Adsorbed layer on the checkerboard lattice, with V₁, V₂, V₂′, V₃ and V₅

The infinite checkerboard lattice consists of the integer points (x, y) with x + y odd, with metric R² = x² + y². Only symmetries that also keep the grid of points with x and y both even count. Each site has an occupation n = 0 or 1, and H = Σ V nᵢnⱼ, counting each pair once, with couplings labelled by symmetry class. The particles model adatoms on the bridge sites of an fcc(100) face, ignoring any lower symmetry of the substrate.

class | R² | example | pairs per site
1 | 2 | (1,0) to (0,1) | 2
2 | 4 | (−1,0) to (1,0) | 1
2′ | 4 | (0,1) to (2,1) | 1
3 | 8 | (−1,0) to (1,2) | 2
5 | 16 | (−3,0) to (1,0) | 1

Bound the least energy per site E₀ at each coverage θ from 0 to 1/2, for (V₁, V₂, V₂′, V₃, V₅) = (3, 1, 2, −1, 1), (10, 2, 3, 2, 1), (3, 2, 1, 2, −1), (20, 5, 19, 14, 2) and (10, 1, 4, 1, 1).

With spatial averages θ = ⟨n⟩ and P = ⟨nᵢnⱼ⟩, the energy per site is E = 2V₁P₁ + V₂P₂ + V₂′P₂′ + 2V₃P₃ + V₅P₅. An inequality that holds in every state of a small cluster can be averaged over all the cluster's symmetry images. That makes it a linear constraint on these moments in any configuration, periodic or not. Below, a, b, c, … are the values on a cluster's sites, in order, and brackets give the classes of their pairs. Coexisting domains of two structures attain the chord between their points (θ, E). Kanamori's method proves a chord to be E₀ by writing E minus the chord as a sum of nonnegative terms.

For (3, 1, 2, −1, 1), E = 6P₁ + P₂ + 2P₂′ − 2P₃ + P₅. A search of periodic cells suggests these structures, with moments (θ, P₁, P₂, P₂′, P₃, P₅):
I: the empty lattice; (0, 0, 0, 0, 0, 0); E = 0
II: particles only at (1,0), with periods (2,2), (2,−2) (4-site √2×√2 cell); (1/4, 0, 0, 0, 1/4, 1/4); E = −1/4
III: particles only where x ≡ 0 mod 2 (2-site cell); (1/2, 0, 1/2, 1/2, 1/2, 1/2); E = 1

On the right triangle a (−1,0), b (3,0), c (1,2) [ac, bc in class 3; ab in 5], the integer N = a+b−c has ⟨N⟩ = θ and ⟨N²⟩ = 3θ − 4P₃ + 2P₅, so N(N−1) ≥ 0 gives L₁ = θ − 2P₃ + P₅ ≥ 0.
Chord I–II is exact, as E + θ = L₁ + 6P₁ + P₂ + 2P₂′ ≥ 0.
On the square a (1,0), b (0,1), c (2,1), d (1,2) [ab, ac, bd, cd in 1; ad, bc in 2′], N = a+b+c+d has ⟨N⟩ = 4θ and ⟨N²⟩ = 4θ + 8P₁ + 4P₂′, so (N−1)(N−2) ≥ 0 gives L₂ = 1 − 4θ + 4P₁ + 2P₂′ ≥ 0.
On the square a (0,−1), b (−1,0), c (1,0), d (0,1) [ab, ac, bd, cd in 1; ad, bc in 2], N = a+b+c+d has ⟨N⟩ = 4θ and ⟨N²⟩ = 4θ + 8P₁ + 4P₂, so (N−1)(N−2) ≥ 0 gives L₃ = 1 − 4θ + 4P₁ + 2P₂ ≥ 0.
Chord II–III is exact, as E − (5θ − 3/2) = L₁ + L₂ + (1/2)L₃ ≥ 0.

So at chemical potential μ the ground state has θ = 1/4 for −1 < μ < 5. A linear program at fixed θ also bounds E₀, starting from the range that the one-site moment leaves each term alone (Fréchet's inequalities). The table gives its bound at the θ of II and III as larger clusters are admitted, and the worst gap there, relative to the 1 by which III beats a random arrangement with the same θ, which has E = 2.

θ | 1/4 | 1/2 | gap
each term alone (Fréchet) | −1/2 | −1 | 200%
plus L on ≤ 3 sites | −1/4 | −1/2 | 150%
plus L on ≤ 4 sites | −1/4 | 1 | 0

For (10, 2, 3, 2, 1), E = 20P₁ + 2P₂ + 3P₂′ + 4P₃ + P₅. The candidates are:
I: θ = 0, E = 0
IV: particles only where 2x − y ≡ 0 mod 5 (10-site √5×√5 cell); (1/5, 0, 0, 0, 0, 0); E = 0
V: particles only at (0,−1), (3,0), (0,1), (1,4), with periods (4,4), (4,−4) (16-site 2√2×2√2 cell); (1/4, 0, 1/8, 0, 0, 0); E = 1/4
VI: particles only where y ≡ 0 mod 3 (6-site cell); (1/3, 0, 1/6, 1/6, 0, 1/6); E = 1
VII: particles only where y ≡ 0, 3, 5 mod 8 (8-site cell); (3/8, 0, 1/4, 1/4, 1/8, 1/8); E = 15/8
VIII: particles only where 3x + y ≡ 1, 3 mod 8 (8-site cell); (1/2, 1/8, 1/4, 1/4, 1/4, 0); E = 19/4

Chord I–IV is exact, as E = 20P₁ + 2P₂ + 3P₂′ + 4P₃ + P₅ ≥ 0.
On the centred square a (0,−1), b (2,−1), c (1,0), d (0,1), e (2,1) [ac, bc, cd, ce in 1; ad, be in 2; ab, de in 2′; ae, bd in 3], N = a+b+c+d+e has ⟨N⟩ = 5θ and ⟨N²⟩ = 5θ + 8P₁ + 4P₂ + 4P₂′ + 4P₃, so (N−1)(N−2) ≥ 0 gives L₄ = 1 − 5θ + 4P₁ + 2P₂ + 2P₂′ + 2P₃ ≥ 0.
Chord IV–V is exact, as E − (5θ − 1) = L₄ + 16P₁ + P₂′ + 2P₃ + P₅ ≥ 0.
On a (−1,0), b (1,0), c (3,0), d (0,1), e (2,1), f (−1,2), g (1,2), k (3,2), add these lines, whose means follow the arrows:
  −(a + b + c + d + e + f + g + k) → −8θ
  ad + bd + be + ce + df + dg + eg + ek → 8P₁
  af + ck → 2P₂′
  ag + bf + bk + cg → 4P₃
  ac + fk → 2P₅
Over 2⁸ states the least sum is −2, so L₅ = 1 − 4θ + 4P₁ + P₂′ + 2P₃ + P₅ ≥ 0.
Chord V–VI is exact, as E − (9θ − 2) = L₄ + L₅ + 12P₁ ≥ 0.
On (0,−1), (1,0), (2,1) [ab, bc in 1; ac in 3], (a+b+c−1)(a+b+c−2) ≥ 0 gives L₆ = 1 − 3θ + 2P₁ + P₃ ≥ 0.
On a (−1,0), b (1,0), c (3,0), d (0,1), e (2,1), f (1,2), add:
  −(a + b + c + d + e) − 2f → −7θ
  ad + bd + be + ce + df + ef → 6P₁
  bf → P₂′
  af + cf → 2P₃
  ac → P₅
Over 2⁶ states the least sum is −2, so L₇ = 2 − 7θ + 6P₁ + P₂′ + 2P₃ + P₅ ≥ 0.
Chord VI–VII is exact, as E − (21θ − 6) = L₂ + L₃ + 2L₆ + L₇ + 2P₁ ≥ 0.
On (−1,0), (1,0), (3,0) [ab, bc in 2; ac in 5], (a−b+c)(a−b+c−1) ≥ 0 gives L₈ = θ − 2P₂ + P₅ ≥ 0.
Chord VII–VIII is exact, as E − (23θ − 27/4) = (5/4)L₂ + (3/2)L₃ + 3L₆ + (1/2)L₇ + (1/2)L₈ ≥ 0.
So θ = 1/5 for 0 < μ < 5, θ = 1/4 for 5 < μ < 9, θ = 1/3 for 9 < μ < 21 and θ = 3/8 for 21 < μ < 23. At θ = 1/2 the linear program's bound, with Fréchet's inequalities always kept, drops from 19/4 to 7/2 without L₂, 4 without L₃ and 4 without L₆. No other single L matters there.

For (3, 2, 1, 2, −1), E = 6P₁ + 2P₂ + P₂′ + 4P₃ − P₅. The candidates are:
I: θ = 0, E = 0
IX: particles only at (1,0), with periods (4,0), (0,4) (8-site 2×2 cell); (1/8, 0, 0, 0, 0, 1/8); E = −1/8
X: particles only where y ≡ 1 mod 4 (4-site cell); (1/4, 0, 0, 1/4, 0, 1/4); E = 0
VI: θ = 1/3, E = 1/3
XI: particles only at (0,−3), (1,−2), (1,0), (0,1), (2,1), (1,4), (3,4), (0,7), with periods (4,0), (2,10) (20-site cell); (2/5, 1/10, 1/10, 1/4, 0, 3/10); E = 3/4
XII: particles only at (1,0), (0,1), (2,1), (1,2), with periods (4,0), (0,4) (8-site 2×2 cell); (1/2, 1/4, 0, 1/2, 0, 1/2); E = 3/2

On (−3,0), (1,0) [in class 5], L₉ = ⟨b(1−a)⟩ = θ − P₅ ≥ 0.
Chord I–IX is exact, as E + θ = L₉ + 6P₁ + 2P₂ + P₂′ + 4P₃ ≥ 0.
On a (0,−1), b (2,−1), c (−1,0), d (1,0), e (3,0), f (0,1), g (2,1), k (−1,2), l (1,2), m (3,2), add:
  2(c + e) − 2(a + b + d + f + g + l) → −8θ
  4(ac + be + cf + eg) + 2(ad + bd + df + dg + fk + fl + gl + gm) → 32P₁
  4(af + bg) + cd + de + kl + lm → 12P₂
  2(ab + dl + fg) + ck + em → 8P₂′
  2(ag + bf) + cl + dk + dm + el → 8P₃
  −2km − 6ce → −8P₅
  2(ak + al + bl + bm) − 2(ae + bc + cg + ef) → 0, in a further class 4, with R² = 10
Over 2¹⁰ states the least sum is −2, so L₁₀ = 1 − 4θ + 16P₁ + 6P₂ + 4P₂′ + 4P₃ − 4P₅ ≥ 0.
Chord IX–X is exact, as E − (θ − 1/4) = (1/4)L₁₀ + 2P₁ + (1/2)P₂ + 3P₃ ≥ 0.
On a (0,−1), b (−1,0), c (1,0), d (3,0), e (0,1), f (2,1), add:
  −(a + c + e + f) → −4θ
  ab + ac + be + ce + cf + df → 6P₁
  ae + bc → 2P₂
  ef → P₂′
  af → P₃
  −bd → −P₅
Over 2⁶ states the least sum is −1, so L₁₁ = 1 − 4θ + 6P₁ + 2P₂ + P₂′ + P₃ − P₅ ≥ 0.
Chord X–VI is exact, as E − (4θ − 1) = L₁₁ + 3P₃ ≥ 0.
On a (−1,0), b (3,0), c (0,1), d (1,2), e (2,3), add:
  b − (c + d + e) → −2θ
  2ac + cd + de → 4P₁
  ad + ce → 2P₃
  −2ab → −2P₅
  be − bc → 0, in class 4
Over 2⁵ states the least sum is −1, so L₁₂ = 1 − 2θ + 4P₁ + 2P₃ − 2P₅ ≥ 0.
On a (1,−2), b (0,−1), c (2,−1), d (−1,0), e (1,0), f (3,0), g (0,1), k (2,1), l (1,2), add:
  −4(d + f) − 8(a + l) − 10(b + c + g + k) − 12e → −76θ
  8(bd + cf + dg + fk) + 4(ab + ac + be + ce + eg + ek + gl + kl) → 64P₁
  8(bg + ck) + 4(de + ef) → 24P₂
  4(ae + bc + el + gk) → 16P₂′
  4(bk + cg) + 3(ad + af + dl + fl) → 20P₃
  −8df → −8P₅
  2(ag + ak + bl + cl) − 2(bf + cd + dk + fg) → 0, in class 4
Over 2⁹ states the least sum is −20, so L₁₃ = 5 − 19θ + 16P₁ + 6P₂ + 4P₂′ + 5P₃ − 2P₅ ≥ 0.
Chord VI–XI is exact, as E − ((25/4)θ − 7/4) = (1/4)L₃ + (1/4)L₁₂ + (1/4)L₁₃ + (9/4)P₃ ≥ 0.
On a (0,−1), b (2,−1), c (−1,0), d (1,0), e (0,1), f (2,1), g (1,2), add:
  −b − 2(a + c + d + e + f) → −11θ
  ac + ad + bd + ce + de + df → 6P₁
  ae + bf + cd → 3P₂
  ab + ef → 2P₂′
  af + be + cg → 3P₃
  cf − bg → 0, in class 4
Over 2⁷ states the least sum is −3, so L₁₄ = 3 − 11θ + 6P₁ + 3P₂ + 2P₂′ + 3P₃ ≥ 0.
Chord XI–XII is exact, as E − ((15/2)θ − 9/4) = (1/4)L₃ + (1/2)L₁₂ + (1/2)L₁₄ + (3/2)P₃ ≥ 0.
So θ = 1/8 for −1 < μ < 1, θ = 1/4 for 1 < μ < 4, θ = 1/3 for 4 < μ < 25/4 and θ = 2/5 for 25/4 < μ < 15/2. At θ = 1/2 the linear program's bound drops from 3/2 to 11/8 without L₁₄. No other single L matters there.

For (20, 5, 19, 14, 2), E = 40P₁ + 5P₂ + 19P₂′ + 28P₃ + 2P₅. The candidates are:
I: θ = 0, E = 0
IV: θ = 1/5, E = 0
V: θ = 1/4, E = 5/8
VI: θ = 1/3, E = 13/3
XIII: particles only at (0,−3), (1,0), (3,0), (0,1), (0,3), (1,4), (3,4), (0,7), with periods (4,0), (2,10) (20-site cell); (2/5, 1/10, 1/4, 1/10, 0, 3/10); E = 31/4
XIV: particles only at (1,0), (3,0), (0,1), (0,3), with periods (4,0), (0,4) (8-site 2×2 cell); (1/2, 1/4, 1/2, 0, 0, 1/2); E = 27/2

Chord I–IV is exact, as E = 40P₁ + 5P₂ + 19P₂′ + 28P₃ + 2P₅ ≥ 0.
Chord IV–V is exact, as E − ((25/2)θ − 5/2) = (5/2)L₄ + 30P₁ + 14P₂′ + 23P₃ + 2P₅ ≥ 0.
On a (1,−2), b (0,−1), c (2,−1), d (−1,0), e (3,0), f (0,1), g (2,1), k (1,2), add:
  −(b + c + f + g) − 2(a + k) − 4(d + e) → −16θ
  2(ab + ac + fk + gk) + bd + ce + df + eg → 12P₁
  2(bc + fg) → 4P₂′
  3(ad + ae + dk + ek) → 12P₃
  4de → 4P₅
  be + cd + dg + ef − (af + ag + bk + ck) → 0, in class 4
Over 2⁸ states the least sum is −4, so L₁₅ = 1 − 4θ + 3P₁ + P₂′ + 3P₃ + P₅ ≥ 0.
Chord V–VI is exact, as E − ((89/2)θ − 21/2) = 6L₂ + (5/2)L₄ + 2L₁₅ + 17P₃ ≥ 0.
On the sites of L₁₃, add:
  −3(b + c + e + g + k) − 4(a + l) − 6(d + f) → −35θ
  3(ab + ac + gl + kl) + bd + be + ce + cf + dg + eg + ek + fk → 20P₁
  bg + ck + de + ef → 4P₂
  3(bc + gk) + ae + el → 8P₂′
  4(ad + af + dl + fl) + bk + cg → 18P₃
  4df → 4P₅
  bf + cd + dk + fg − (ag + ak + bl + cl) → 0, in class 4
Over 2⁹ states the least sum is −9, so L₁₆ = 9 − 35θ + 20P₁ + 4P₂ + 8P₂′ + 18P₃ + 4P₅ ≥ 0.
On a (0,−1), b (2,−1), c (−1,0), d (1,0), e (3,0), f (−2,1), g (0,1), k (2,1), l (4,1), m (−1,2), o (1,2), p (3,2), r (0,3), s (2,3), add:
  −2(a + b + f + l + r + s) − 3(c + e + m + p) − 4(d + o) − 5(g + k) → −42θ
  2(cf + cg + dg + dk + ek + el + fm + gm + go + ko + kp + lp) + ac + ad + bd + be + mr + or + os + ps → 32P₁
  ag + bk + cd + de + gr + ks + mo + op → 8P₂
  3(cm + ep) + 2(ab + do + gk + rs) + fg + kl → 16P₂′
  2(ak + bg + co + dm + dp + eo + gs + kr) + af + bl + fr + ls → 20P₃
Over 2¹⁴ states the least sum is −10, so L₁₇ = 5 − 21θ + 16P₁ + 4P₂ + 8P₂′ + 10P₃ ≥ 0.
Chord VI–XIII is exact, as E − ((205/4)θ − 51/4) = (9/2)L₂ + (1/2)L₁₆ + (3/4)L₁₇ + (23/2)P₃ ≥ 0.
On the sites of L₁₃, add:
  −2(d + f) − 3(a + l) − 4(b + c + e + g + k) → −30θ
  2(ab + ac + be + ce + eg + ek + gl + kl) → 16P₁
  2(bg + ck) → 4P₂
  3(bc + gk) + ae + el → 8P₂′
  2(ad + af + bk + cg + dl + fl) → 12P₃
  2df → 2P₅
Over 2⁹ states the least sum is −8, so L₁₈ = 4 − 15θ + 8P₁ + 2P₂ + 4P₂′ + 6P₃ + P₅ ≥ 0.
Chord XIII–XIV is exact, as E − ((115/2)θ − 61/4) = (9/2)L₂ + (1/2)L₆ + (1/4)L₁₂ + (5/2)L₁₈ + 12P₃ ≥ 0.
So θ = 1/5 for 0 < μ < 25/2, θ = 1/4 for 25/2 < μ < 89/2, θ = 1/3 for 89/2 < μ < 205/4 and θ = 2/5 for 205/4 < μ < 115/2. At θ = 1/2 the linear program's bound drops from 27/2 to 103/8 without L₁₈. No other single L matters there.

For (10, 1, 4, 1, 1), E = 20P₁ + P₂ + 4P₂′ + 2P₃ + P₅. The candidates are:
I: θ = 0, E = 0
IV: θ = 1/5, E = 0
V: θ = 1/4, E = 1/8
VI: θ = 1/3, E = 1
VII: θ = 3/8, E = 13/8
III: θ = 1/2, E = 4

Chord I–IV is exact, as E = 20P₁ + P₂ + 4P₂′ + 2P₃ + P₅ ≥ 0.
Chord IV–V is exact, as E − ((5/2)θ − 1/2) = (1/2)L₄ + 18P₁ + 3P₂′ + P₃ + P₅ ≥ 0.
On a (1,−2), b (0,−1), c (2,−1), d (−1,0), e (1,0), f (3,0), g (−2,1), k (0,1), l (2,1), m (4,1), o (−1,2), p (1,2), r (3,2), s (0,3), t (2,3), u (1,4), add:
  −3(a + b + c + d + f + g + m + o + r + s + t + u) − 4(e + k + l + p) → −52θ
  3(ab + ac + be + ce + dg + dk + ek + el + fl + fm + go + ko + kp + lp + lr + mr + ps + pt + su + tu) + 2(bd + cf + os + rt) → 68P₁
  bk + cl + de + ef + ks + lt + op + pr → 8P₂
  2(bc + do + ep + fr + kl + st) + ae + gk + lm + pu → 16P₂′
  2(ad + af + bg + cm + gs + mt + ou + ru) → 16P₃
  2(bs + ct + df + or) → 8P₅
  ag + am + gu + mu − (br + co + dt + fs) → 0, in a further class 6, with R² = 18
Over 2¹⁶ states the least sum is −12, so L₁₉ = 3 − 13θ + 17P₁ + 2P₂ + 4P₂′ + 4P₃ + 2P₅ ≥ 0.
Chord V–VI is exact, as E − ((21/2)θ − 5/2) = L₂ + (1/2)L₁₉ + (15/2)P₁ ≥ 0.
Chord VI–VII is exact, as E − (15θ − 4) = (3/2)L₂ + (1/2)L₃ + L₇ + 6P₁ ≥ 0.
Chord VII–III is exact, as E − (19θ − 11/2) = 2L₂ + (3/2)L₃ + 2L₆ + L₈ + 2P₁ ≥ 0.
So θ = 1/5 for 0 < μ < 5/2, θ = 1/4 for 5/2 < μ < 21/2, θ = 1/3 for 21/2 < μ < 15 and θ = 3/8 for 15 < μ < 19. At θ = 1/2 the linear program's bound drops from 4 to 2 without L₂, 15/4 without L₃ and 15/4 without L₆. No other single L matters there.

The searches whose results were kept took 3 s.